Which excitation classes a density-matrix bound needs: ClNCO with N–Cl at 2 Å, (6e, 6o)

The model geometry is planar Cs, with these bond lengths in Å: C–O 1.15; C–N 1.20; N–Cl 1.67. Angles: O–C–N 167°, Cl–N–C 141°. Dihedral: O–C–N–Cl 180°. From there N–Cl is set to 2 Å, the pieces moving rigidly. H is the Coulomb Hamiltonian of 6 electrons in the 6 natural orbitals of a ¹A′ CASSCF/def2-SVP solution, with 16 inner orbitals (13 a′, 3 a″) kept full. This finite model is defined by its integrals in double precision, and its lower bounds say nothing about the continuum.

Orbitals (Cs labels; main atomic weights):
1 (a″): mixed π; O 2p 79%, N 2p 13%
2 (a′): in-plane π(C–O); O 2p 65%, C 2p 22%
3 (a′): σ(N–Cl); Cl 3p 44%, N 2p 41%
4 (a′): σ*(N–Cl); Cl 3p 51%, N 2p 27%
5 (a′): in-plane π*(C–O, C–N); C 2p 50%, O 2p 18%, non-valence 13%
6 (a″): π*(C–O, C–N); C 2p 48%, N 2p 18%, non-valence 19%

The determinant Φ with occupations |222000⟩ lies at −626.2855 hartree. E is H's lowest singlet eigenvalue, in millihartree (mEh) from there, and −E will be called the correlation energy. If operators are sorted by whether each index is filled or empty in Φ, which classes tighten the lower bound?

Energy bounds are rounded outwards (lower ones down, upper ones up). The gaps and percentages that follow come from the printed numbers.

⟨H⟩ is linear in the one- and two-electron density matrices (the moments), so its minimum under conditions that every state obeys is a lower bound, here certified in interval arithmetic. The minimizing moments are called the optimum. With annihilators a, occupations n = a†a and their total N, ⟨B†B⟩ ≥ 0 for any linear combination B of monomials aa (D), a†a† (Q) or a†a (G). For aaa (T1) or a†aa (T2), the three-electron terms cancel in ⟨B†B + BB†⟩ ≥ 0. The moments are spin-invariant, and obey the sum rules ⟨X(N − 6)⟩ = ⟨XS_z⟩ = 0 for X = 1 or a†a.

Full CI (95 ¹A′ functions) gives a state Ψ with the leading weights |222000⟩ 0.910, |220200⟩ 0.047, |112011⟩ 0.010, |022002⟩ 0.0074, |202020⟩ 0.0063, |112101⟩ 0.0033 and occupations 1.966, 1.960, 1.891, 0.111, 0.039, 0.034. Ψ proves E ≤ −107.970 and is numerically exact, so a lower bound's gap to that is its own slack. DQG gives E ≥ −112.34 in 0.2 s, a gap of 4.37 mEh, or 4.0% of the correlation energy.

Write o for an annihilator on the filled orbitals 1, 2 and 3, and v for one on the empty 4, 5 and 6. The column Φ has ⟨B†B⟩, or ⟨B†B + BB†⟩, in Φ for a monomial B on distinct spin orbitals. Moments are uncertified. Barring one class of monomials from the B of DQG gives:
class | monomials | Φ | E ≥ without it | factor on the gap
oo (D) | C(6,2) = 15 | 1 | −113.76 | ×1.32
ov (D) | 6×6 = 36 | 0 | −113.68 | ×1.31
vv (D) | C(6,2) = 15 | 0 | −114.06 | ×1.39
o†o† (Q) | C(6,2) = 15 | 0 | −113.80 | ×1.33
o†v† (Q) | 6×6 = 36 | 0 | −113.11 | ×1.18
v†v† (Q) | C(6,2) = 15 | 1 | −113.71 | ×1.31
o†o (G) | 6×6 = 36 | 0 | −259.6 | ×34.7
o†v (G) | 6×6 = 36 | 0 | −371 | ×60.2
v†o (G) | 6×6 = 36 | 1 | −369 | ×59.7
v†v (G) | 6×6 = 36 | 0 | −254.9 | ×33.6

Without vv, the optimum violates D, for example on orbitals 3 [σ(N–Cl)], 4 [σ*(N–Cl)] and 6 [π*(C–O, C–N)]. Take B₁ = a₆↓a₆↑ and B₂ = a₄↓a₃↑.
rounded mean of | Ψ | optimum
B₁†B₁ = n₆↑n₆↓ | 0.0085 | 0.0101
B₂†B₂ = n₃↑n₄↓ | 0.0046 | 0.0056
B₁†B₂ = a†₆↑a†₆↓a₄↓a₃↑ | 0.0000 | 0.0107
In the last column the cross term's size exceeds the Cauchy–Schwarz limit √(0.0101×0.0056) = 0.0075. For B = B₁ − B₂, ⟨B†B⟩ = 0.0101 + 0.0056 − 2×0.0107 = −0.0057, against 0.0131 in Ψ.

Without o†o†, the optimum violates Q, for example on orbitals 1 [mixed π], 3 [σ(N–Cl)] and 4 [σ*(N–Cl)]. Take B₁ = a†₁↑a†₁↓ and B₂ = a†₃↑a†₄↓.
rounded mean of | Ψ | optimum
B₁†B₁ = (1−n₁↑)(1−n₁↓) = 1 − n₁↑ − n₁↓ + n₁↑n₁↓ | 0.009 | 0.007
B₂†B₂ = (1−n₃↑)(1−n₄↓) = 1 − n₃↑ − n₄↓ + n₃↑n₄↓ | 0.004 | 0.003
B₁†B₂ = a₁↓a₁↑a†₃↑a†₄↓ = a†₃↑a†₄↓a₁↓a₁↑ | 0.000 | 0.009
In the last column the cross term's size exceeds the Cauchy–Schwarz limit √(0.007×0.003) = 0.005. For B = B₁ − B₂, ⟨B†B⟩ = 0.007 + 0.003 − 2×0.009 = −0.008, against 0.013 in Ψ.

Without o†v, the optimum violates G, for example on orbitals 2 [in-plane π(C–O)], 3 [σ(N–Cl)], 4 [σ*(N–Cl)] and 5 [in-plane π*(C–O, C–N)]. Take B₁ = a†₄↑a₃↑, B₂ = a†₃↓a₄↓ and B₃ = a†₂↑a₅↑.
rounded mean of | Ψ | optimum
B₁†B₁ = n₃↑(1−n₄↑) = n₃↑ − n₃↑n₄↑ | 0.940 | 0.904
B₂†B₂ = (1−n₃↓)n₄↓ = n₄↓ − n₃↓n₄↓ | 0.051 | 0.092
B₃†B₃ = (1−n₂↑)n₅↑ = n₅↑ − n₂↑n₅↑ | 0.015 | 0.091
B₁†B₂ = a†₃↑a₄↑a†₃↓a₄↓ = a†₃↑a†₃↓a₄↓a₄↑ | −0.213 | −0.235
B₁†B₃ = a†₃↑a₄↑a†₂↑a₅↑ = −a†₂↑a†₃↑a₅↑a₄↑ | 0.015 | 0.281
B₂†B₃ = a†₄↓a₃↓a†₂↑a₅↑ = −a†₂↑a†₄↓a₅↑a₃↓ | −0.004 | 0.002
For B = B₁ + 2B₂ − 2B₃, the last column gives ⟨B†B⟩ = 0.904 + 4×0.092 + 4×0.091 − 4×0.235 − 4×0.281 − 8×0.002 = −0.444, against 0.324 in Ψ.

Now add one three-index class to DQG. An eigenvalue is the least value of a condition's mean square over B with coefficients of norm 1, here at the DQG optimum (– if above −10⁻⁵).
class | monomials | Φ | eigenvalue | E ≥ | gap closed
ooo (T1) | C(6,3) = 20 | 1 | – | −112.34 | 0%
oov (T1) | C(6,2)×6 = 90 | 0 | −0.0037 | −110.94 | 32%
ovv (T1) | 6×C(6,2) = 90 | 0 | −0.0047 | −111.12 | 28%
vvv (T1) | C(6,3) = 20 | 1 | – | −112.34 | 0%
o†oo (T2) | 6×C(6,2) = 90 | 0 | −0.0015 | −112.30 | 0.9%
o†ov (T2) | 6×6×6 = 216 | 0 | −0.0044 | −111.23 | 25%
o†vv (T2) | 6×C(6,2) = 90 | 1 | – | −112.34 | 0%
v†oo (T2) | 6×C(6,2) = 90 | 1 | – | −112.34 | 0%
v†ov (T2) | 6×6×6 = 216 | 0 | −0.0047 | −110.86 | 34%
v†vv (T2) | 6×C(6,2) = 90 | 0 | −0.00027 | −112.34 | 0%

Within v†ov, the DQG optimum violates T2, for example on orbitals 1 [mixed π], 4 [σ*(N–Cl)], 5 [in-plane π*(C–O, C–N)] and 6 [π*(C–O, C–N)]. Take B₁ = a†₄↓a₆↑a₁↑ and B₂ = a†₅↓a₆↑a₁↑ (braces are anticommutators).
rounded mean of | Ψ | DQG
{B₁†, B₁} = n₁↑(1−n₄↓)n₆↑ + (1−n₁↑)n₄↓(1−n₆↑) = n₄↓ − n₁↑n₄↓ + n₁↑n₆↑ − n₄↓n₆↑ | 0.0003 | 0.0003
{B₂†, B₂} = n₁↑(1−n₅↓)n₆↑ + (1−n₁↑)n₅↓(1−n₆↑) | 0.0003 | 0.0002
{B₁†, B₂} = −[n₁↑n₆↑ − (1−n₁↑)(1−n₆↑)]a†₅↓a₄↓ = (1 − n₁↑ − n₆↑)a†₅↓a₄↓ | 0.0000 | −0.0013
In the last column the cross term's size exceeds the Cauchy–Schwarz limit √(0.0003×0.0002) = 0.0002. For B = B₁ + B₂, ⟨B†B + BB†⟩ = 0.0003 + 0.0002 − 2×0.0013 = −0.0021, against 0.0006 in Ψ. Alone, this 2×2 block gives E ≥ −112.31, closing 0.7% of the gap.

Two classes in the same B also bring their cross terms. The best six of the 21 pairs within T1 or T2:
pair | their separate shares | E ≥ | gap closed
oov with ovv | 32% and 28% | −110.28 | 47%
o†ov with v†ov | 25% and 34% | −110.32 | 46%
o†vv with v†ov | 0% and 34% | −110.45 | 43%
o†oo with v†ov | 0.9% and 34% | −110.46 | 43%
o†ov with v†vv | 25% and 0% | −110.46 | 43%
oov with vvv | 32% and 0% | −110.47 | 43%

Across oov and ovv, the DQG optimum violates T1, for example on orbitals 2 [in-plane π(C–O)], 3 [σ(N–Cl)], 4 [σ*(N–Cl)], 5 [in-plane π*(C–O, C–N)] and 6 [π*(C–O, C–N)]. Take B₁ = a₆↓a₃↑a₂↑, B₂ = a₆↓a₄↑a₃↑ and B₃ = a₆↓a₅↑a₂↑.
rounded mean of | Ψ | DQG
{B₁†, B₁} = n₂↑n₃↑n₆↓ + (1−n₂↑)(1−n₃↑)(1−n₆↓) = 1 − n₂↑ − n₃↑ − n₆↓ + n₂↑n₃↑ + n₂↑n₆↓ + n₃↑n₆↓ | 0.01160 | 0.01267
{B₂†, B₂} = n₃↑n₄↑n₆↓ + (1−n₃↑)(1−n₄↑)(1−n₆↓) | 0.00448 | 0.00388
{B₃†, B₃} = n₂↑n₅↑n₆↓ + (1−n₂↑)(1−n₅↑)(1−n₆↓) | 0.00500 | 0.00358
{B₁†, B₂} = −[n₃↑n₆↓ − (1−n₃↑)(1−n₆↓)]a†₂↑a₄↑ = (1 − n₃↑ − n₆↓)a†₂↑a₄↑ | 0.00087 | 0.00200
{B₁†, B₃} = [n₂↑n₆↓ − (1−n₂↑)(1−n₆↓)]a†₃↑a₅↑ = −(1 − n₂↑ − n₆↓)a†₃↑a₅↑ | −0.00009 | 0.00208
{B₂†, B₃} = [n₆↓ + (1−n₆↓)]a†₃↑a†₄↑a₅↑a₂↑ = a†₃↑a†₄↑a₅↑a₂↑ | −0.00417 | −0.00359
For B = B₁ − 3B₂ − 3B₃, the last column gives ⟨B†B + BB†⟩ = 0.01267 + 9×0.00388 + 9×0.00358 − 6×0.00200 − 6×0.00208 − 18×0.00359 = −0.00929, against 0.01718 in Ψ. Alone, this 3×3 block gives E ≥ −112.32, closing 0.5% of the gap.

Across o†ov and v†ov, the DQG optimum violates T2, for example on orbitals 3 [σ(N–Cl)], 4 [σ*(N–Cl)] and 5 [in-plane π*(C–O, C–N)]. Take B₁ = a†₅↓a₄↑a₃↑, B₂ = a†₅↓a₅↑a₃↑ and B₃ = a†₃↓a₅↑a₃↑.
rounded mean of | Ψ | DQG
{B₁†, B₁} = n₃↑n₄↑(1−n₅↓) + (1−n₃↑)(1−n₄↑)n₅↓ = n₅↓ + n₃↑n₄↑ − n₃↑n₅↓ − n₄↑n₅↓ | 0.00385 | 0.00474
{B₂†, B₂} = n₃↑n₅↑(1−n₅↓) + (1−n₃↑)(1−n₅↑)n₅↓ | 0.00818 | 0.00426
{B₃†, B₃} = n₃↑(1−n₃↓)n₅↑ + (1−n₃↑)n₃↓(1−n₅↑) | 0.00172 | 0.00023
{B₁†, B₂} = [n₃↑(1−n₅↓) − (1−n₃↑)n₅↓]a†₄↑a₅↑ = (n₃↑ − n₅↓)a†₄↑a₅↑ | 0.00372 | 0.00429
{B₁†, B₃} = [n₃↑ + (1−n₃↑)]a†₃↓a†₄↑a₅↓a₅↑ = a†₃↓a†₄↑a₅↓a₅↑ | 0.00003 | −0.00031
{B₂†, B₃} = −[n₃↑n₅↑ − (1−n₃↑)(1−n₅↑)]a†₃↓a₅↓ = (1 − n₃↑ − n₅↑)a†₃↓a₅↓ | 0.00009 | 0.00079
For B = B₁ − B₂ + B₃, the last column gives ⟨B†B + BB†⟩ = 0.00474 + 0.00426 + 0.00023 − 2×0.00429 − 2×0.00031 − 2×0.00079 = −0.00155, against 0.00619 in Ψ. Alone, this 3×3 block gains next to nothing.

From the best pair, classes are added according to the eigenvalue that they expose at the last optimum.
added | eigenvalue | spin-adapted operators | E ≥ | gap over −E | DQG gap closed | seconds
oov, ovv | −0.0050 | 72 | −110.28 | 2.1% | 47% | 0.3
ooo | −0.0017 | 81 | −109.751 | 1.6% | 59% | 0.3
vvv | −0.00030 | 90 | −109.586 | 1.5% | 63% | 0.3
v†ov | −0.00006 | 171 | −109.579 | 1.5% | 63% | 0.4
o†vv | −0.00006 | 207 | −109.568 | 1.5% | 63% | 0.5
o†oo | −0.00020 | 243 | −109.525 | 1.4% | 64% | 0.5
o†ov | −0.00048 | 324 | −109.241 | 1.2% | 71% | 0.8
v†oo | −0.00072 | 360 | −108.738 | 0.71% | 82% | 1.0
v†vv | −0.00038 | 396 | −108.382 | 0.38% | 91% | 1.2

With 18% of the operators, oov and ovv bring 52% of what all of T1 and T2 bring.